Rydberg blockade on a 22-site patch of the square lattice, at detuning Δ = 1

22 atoms sit on a square grid of spacing 1 (dots are empty):
  .  .  1  .  .  .
  .  .  2  3  4  .
  5  6  7  8  9 10
  . 11 12 13 14 15
  . 16 17 18  . 19
  .  . 20 21 22  .
A radius of 1.2 blockades 30 pairs. No such pair may be doubly excited. In units of half the Rabi frequency, H = −Σ σˣᵢ − Δk on the allowed configurations, where k counts excited atoms and Δ = 1. Bound the lowest energy E₀.

Bounds, including those on Hψ/ψ, ⟨k⟩ and the cliques' levels, are rounded outwards (lower ones down, upper ones up). Widths come from the printed bounds.

Keeping the blockade only inside the cliques {1,2}, {3,4}, {5,6}, {7,12}, {8}, {9,10}, {11,16}, {13,14}, {15,19}, {17,20}, {18}, {21,22} enlarges the space, which can only lower the energy. Each clique is then a superatom whose drive grows as √size, with lowest level −(1 + √(1 + 4×2))/2 = −2 and −(1 + √(1 + 4×1))/2 > −1.619, so E₀ ≥ −10×2 − 2×1.619 = −23.238.

Off-diagonal elements are ≤ 0, so E₀ ≥ min Hψ/ψ for any ψ > 0 (Barta). The N(k) configurations with k excitations leave at most F(k) atoms free to be excited. Take ψ = 1.07ᵏ. Then Hψ/ψ (last column) is lowest for an excited set that leaves the most free:
k | N | such a set | its free atoms | F | −k/1.07 − k − 1.07F ≥
0 | 1 | {} | {1…22} | 22 | −23.54
1 | 22 | {1} | {3…22} | 20 | −23.34
2 | 201 | {1,5} | {3,4,7…22} | 18 | −23.13
3 | 1004 | {1,5,19} | {3,4,7…14,16,17,18,20,21,22} | 16 | −22.93
4 | 3041 | {1,4,10,19} | {5,6,7,8,11,12,13,14,16,17,18,20,21,22} | 14 | −22.72
5 | 5870 | {1,4,5,10,19} | {7,8,11,12,13,14,16,17,18,20,21,22} | 12 | −22.52
6 | 7415 | {10,14,18,19,20,22} | {1…8,11,12,16} | 11 | −23.38
7 | 6227 | {1,10,14,18,19,20,22} | {3…8,11,12,16} | 9 | −23.18
8 | 3515 | {1,4,10,14,18,19,20,22} | {5,6,7,8,11,12,16} | 7 | −22.97
9 | 1338 | {1,4,5,10,14,18,19,20,22} | {7,8,11,12,16} | 5 | −22.77
10 | 336 | {4,8,10,12,14,16,18,19,20,22} | {1,2,5,6} | 4 | −23.63
11 | 52 | {1,4,8,10,12,14,16,18,19,20,22} | {5,6} | 2 | −23.43
12 | 4 | {1,4,5,8,10,12,14,16,18,19,20,22} | {} | 0 | −23.22
So this ψ gives E₀ ≥ −23.63. From above, ψ = 1.6ᵏ weights the rows by N×2.56ᵏ, mostly k = 5 (2.5%), k = 6 (8.0%), k = 7 (17.2%), k = 8 (24.8%), k = 9 (24.2%), k = 10 (15.5%), k = 11 (6.2%) and k = 12 (1.2%). The unrounded weights give ⟨k⟩ ≥ 8.356, so E₀ ≤ −(1 + 2/1.6)⟨k⟩ ≤ −18.80.

Now let ψ be any function of k. Barta gives E₀ ≥ −23.1 if every ratio r(k) = ψ(k+1)/ψ(k) has F(k)r(k) ≤ 23.1 − k − k/r(k−1). Rounding each down:
  r(0) = 23.1/22 → 1.05
  r(1) = (23.1 − 1 − 1/1.05)/20 → 1.057
  r(2) = (23.1 − 2 − 2/1.057)/18 → 1.067
  r(3) = (23.1 − 3 − 3/1.067)/16 → 1.08
  r(4) = (23.1 − 4 − 4/1.08)/14 → 1.099
  r(5) = (23.1 − 5 − 5/1.099)/12 → 1.129
  r(6) = (23.1 − 6 − 6/1.129)/11 → 1.071
  r(7) = (23.1 − 7 − 7/1.071)/9 → 1.062
  r(8) = (23.1 − 8 − 8/1.062)/7 → 1.081
  r(9) = (23.1 − 9 − 9/1.081)/5 → 1.154
  r(10) = (23.1 − 10 − 10/1.154)/4 → 1.108
  r(11) = (23.1 − 11 − 11/1.108)/2 → 1.086
and finally 23.1 − 12 − 12/1.086 ≈ 0.050 ≥ 0. This is a tridiagonal eigenproblem with squared off-diagonals (k+1)F(k) = 22, 40, 54, 64, 70, 72, 77, 72, 63, 50, 44, 24. Rayleigh's upper bound replaces F(k) by its mean (k+1)N(k+1)/N(k), giving 22, 2²×201/22 ≈ 36.5, 3²×1004/201 ≈ 45.0, 4²×3041/1004 ≈ 48.5, 5²×5870/3041 ≈ 48.3, 6²×7415/5870 ≈ 45.5, 7²×6227/7415 ≈ 41.1, 8²×3515/6227 ≈ 36.1, 9²×1338/3515 ≈ 30.8, 10²×336/1338 ≈ 25.1, 11²×52/336 ≈ 18.7, 12²×4/52 ≈ 11.1.

Or each excited atom brings its own factor:
atoms | neighbours | factor | true occupation ≈
1, 5 | 1: {2} | 1 | 0.36
19, 22 | 19: {15} | 1.21 | 0.72
4, 16 | 4: {3,9} | 1.21 | 0.70
10, 20 | 10: {9,15} | 1.21 | 0.72
2, 6 | 2: {1,3,7} | 1 | 0.30
3, 11 | 3: {2,4,8} | 0.78 | 0.01
14, 18 | 14: {9,13,15} | 1.21 | 0.72
15, 21 | 15: {10,14,19} | 0.78 | 0.002
7 | 7: {2,6,8,12} | 0.78 | 0.01
8, 12 | 8: {3,7,9,13} | 1.21 | 0.68
9, 17 | 9: {4,8,10,14} | 0.78 | 0.001
13 | 13: {8,12,14,18} | 0.78 | 0.001
Of the 29,026 configurations, none is worse than the first of these three:
  none excited, all free: −4×1 − 8×0.78 − 10×1.21 ≥ −22.340
  {1} excited, {3…22} free: −1 − 1/1 − 8×0.78 − 10×1.21 − 2×1 ≥ −22.340
  {1,5} excited, {3,4,7…22} free: −2 − 2/1 − 8×0.78 − 10×1.21 ≥ −22.340
So E₀ ≥ −22.340, against −23.63 with one factor.

Barta's and Rayleigh's bounds, each optimized separately, with parameters counted after symmetry and widths relative to the 8.2587 that driving provably gains below −12:
  ψ(k), from the two tridiagonal eigenvalues (12 parameters): [−23.0963, −18.8623], 51%
  a factor per excited atom (12 parameters, 0.2 s): [−22.2876, −20.2503], 25%
  × a function of k (23 parameters, 0.4 s): [−21.6725, −20.2508], 17%
  × a factor per free atom (33 parameters, 2 s): [−20.4803, −20.2578], 2.7%
  × pair factors at distance 2 in the blockade graph (56 parameters, 8 s): [−20.3716, −20.2580], 1.4%
  eigenvector (all 29,026 configurations, 0.1 s): [−20.2588, −20.2587]

Eigenvectors also give E₀ ≥ −18.234 at Δ = 0.75 and −22.4334 at 1.25. By concavity in Δ, the ground state's ⟨k⟩ lies between 4(20.2587 − 18.234) = 8.0988 and 4(22.4334 − 20.2587) = 8.6988.